Casimir bounds for Mn₄Cr₄ as an open chain of 8

Sites 1, 4, 6, 7 are Mn²⁺ (s = 5/2); sites 2, 3, 5, 8 are Cr³⁺ (s = 3/2). H = Σ J Sᵢ·Sⱼ over 7 bonds (model values, cm⁻¹):
J = 8 on 1–2, 2–3, 3–4, 4–5, 5–6, 7–8
J = 2 on 6–7
Bound E₀, the lowest of its 331,776 energies, by splitting H into solvable pieces.

Bounds are rounded outwards (lower ones down, upper ones up). Gaps, the slack and its shares come from the printed numbers.

If H is a sum of pieces, E₀ is at least the sum of their lowest eigenvalues. S(A) sums the spins on the sites A, so S(A)² = Σ s(s+1) + 2Σ Sᵢ·Sⱼ. Two such spins of sizes a and b, coupled to c (written a ⊗ b → c), have S(A)·S(B) = [c(c+1) − a(a+1) − b(b+1)]/2.

Minimizing each bond, E₀ ≥ −5×8×(3/2)×(5/2 + 1) − 8×(3/2)×(3/2 + 1) − 2×(5/2)×(5/2 + 1) = −257.5. That would need S₂·S(1,3) = −5.25 − 3.75 = −9, below its minimum −7.5.

A star is a site with some of its neighbours. A linear program shares the couplings among stars:
  8 S₃·S(2,4) ≥ −8×(3/2)×(4 + 1) = −60
  8 S₅·S(4,6) ≥ −8×(3/2)×(5 + 1) = −72
  2 S₇·S(6,8) ≥ −2×(5/2)×(4 + 1) = −25
  8 S₁·S₂ ≥ −8×(3/2)×(5/2 + 1) = −42
  6 S₇·S₈ ≥ −6×(3/2)×(5/2 + 1) = −31.5
Pairs in several pieces get their full J: 6 + 2 = 8 on 7–8. So E₀ ≥ −60 − 72 − 25 − 42 − 31.5 = −230.5.

Any state's mean energy bounds E₀ from above. A collinear state with 2, 4, 6, 8 down satisfies every bond and gives −5×30 − 18 − 12.5 = −180.5. In a coupled state Sᵢ acts as gᵢS(A) (projection theorem), with g = 1 at first. Joining A to B adds the energy K times the product S(A)·S(B), where K = Σ J gᵢgⱼ over the bonds between them:
  Align S(1,3) to 4: g = 3/8 for s = 3/2 and 5/8 for s = 5/2.
  S₇ with S₈, 5/2 ⊗ 3/2 → 1: product (2 − 8.75 − 3.75)/2 = −5.25, K = 8, energy −42; g scales by (8.75 − 5.25)/2 = 7/4 and −3/4.
  S₆ with S(7,8), 5/2 ⊗ 1 → 3/2: product (3.75 − 8.75 − 2)/2 = −3.5, K = 2×(7/4) = 3.5, energy −12.25; g scales by (8.75 − 3.5)/3.75 = 7/5 and −2/5.
  S₄ with S(6,7,8), 5/2 ⊗ 3/2 → 4: product (20 − 8.75 − 3.75)/2 = 3.75, K = 0, energy 0; g scales by (8.75 + 3.75)/20 = 5/8 and 3/8.
  S(4,6,7,8) with S₅, 4 ⊗ 3/2 → 5/2: product (8.75 − 20 − 3.75)/2 = −7.5, K = 8×(5/8) + 8×(21/40) = 9.2, energy −69; g scales by (20 − 7.5)/8.75 = 10/7 and −3/7.
  S(1,3) with S(4…8), 4 ⊗ 5/2 → 3/2: product (3.75 − 20 − 8.75)/2 = −12.5, K = 8×(3/8)×(25/28) = 75/28, energy −1875/56; g scales by (20 − 12.5)/3.75 = 2 and −1.
  S(1,3…8) with S₂, 3/2 ⊗ 3/2 → 0: product (0 − 3.75 − 3.75)/2 = −3.75, K = 8×(5/4) + 8×(3/4) = 16, energy −60.
So E₀ ≤ −42 − 12.25 − 69 − 1875/56 − 60 = −12137/56, with S = 0.

method | certified E₀ | relative gap to −222.37
7 bonds | ≥ −257.50 | 16%
+ 6 stars | ≥ −230.50 | 3.7%
+ mixtures of S(A)², S(B)², S(A)·S(B) (0.4 s) | ≥ −230.50 | 3.7%
SDP, ⟨O†O⟩ ≥ 0 for O linear in the spins (28 moments, <0.1 s) | ≥ −276.63 | 24%
SDP, O quadratic (434 moments, 0.1 s) | ≥ −222.77 | 0.18%
collinear | ≤ −180.50 | 19%
coupled | ≤ −216.73 | 2.5%
matrix-product state (38 multiplets kept, S = 0, 0.6 s) | ≤ −222.37 | 0

Uncertified ⟨Sᵢ·Sⱼ⟩ in the matrix-product state (coupled state in brackets): −4.95 (−4.69) on 1–2, −2.40 (−2.81) on 2–3, −4.79 (−4.19) on 3–4, −4.32 (−4.69) on 4–5, −4.51 (−3.94) on 5–6, −6.57 (−6.13) on 6–7, −5.19 (−5.25) on 7–8. The last split's slack, −222.37 + 230.5 = 8.13, divides among its pieces by how far their means in that state (from unrounded correlations) exceed their minima:
piece | mean | minimum | share
8 S₃·S(2,4) | −57.56 | −60 | 30%
8 S₁·S₂ | −39.6 | −42 | 30%
2 S₇·S(6,8) | −23.5 | −25 | 18%
8 S₅·S(4,6) | −70.6 | −72 | 17%
6 S₇·S₈ | −31.13 | −31.5 | 5%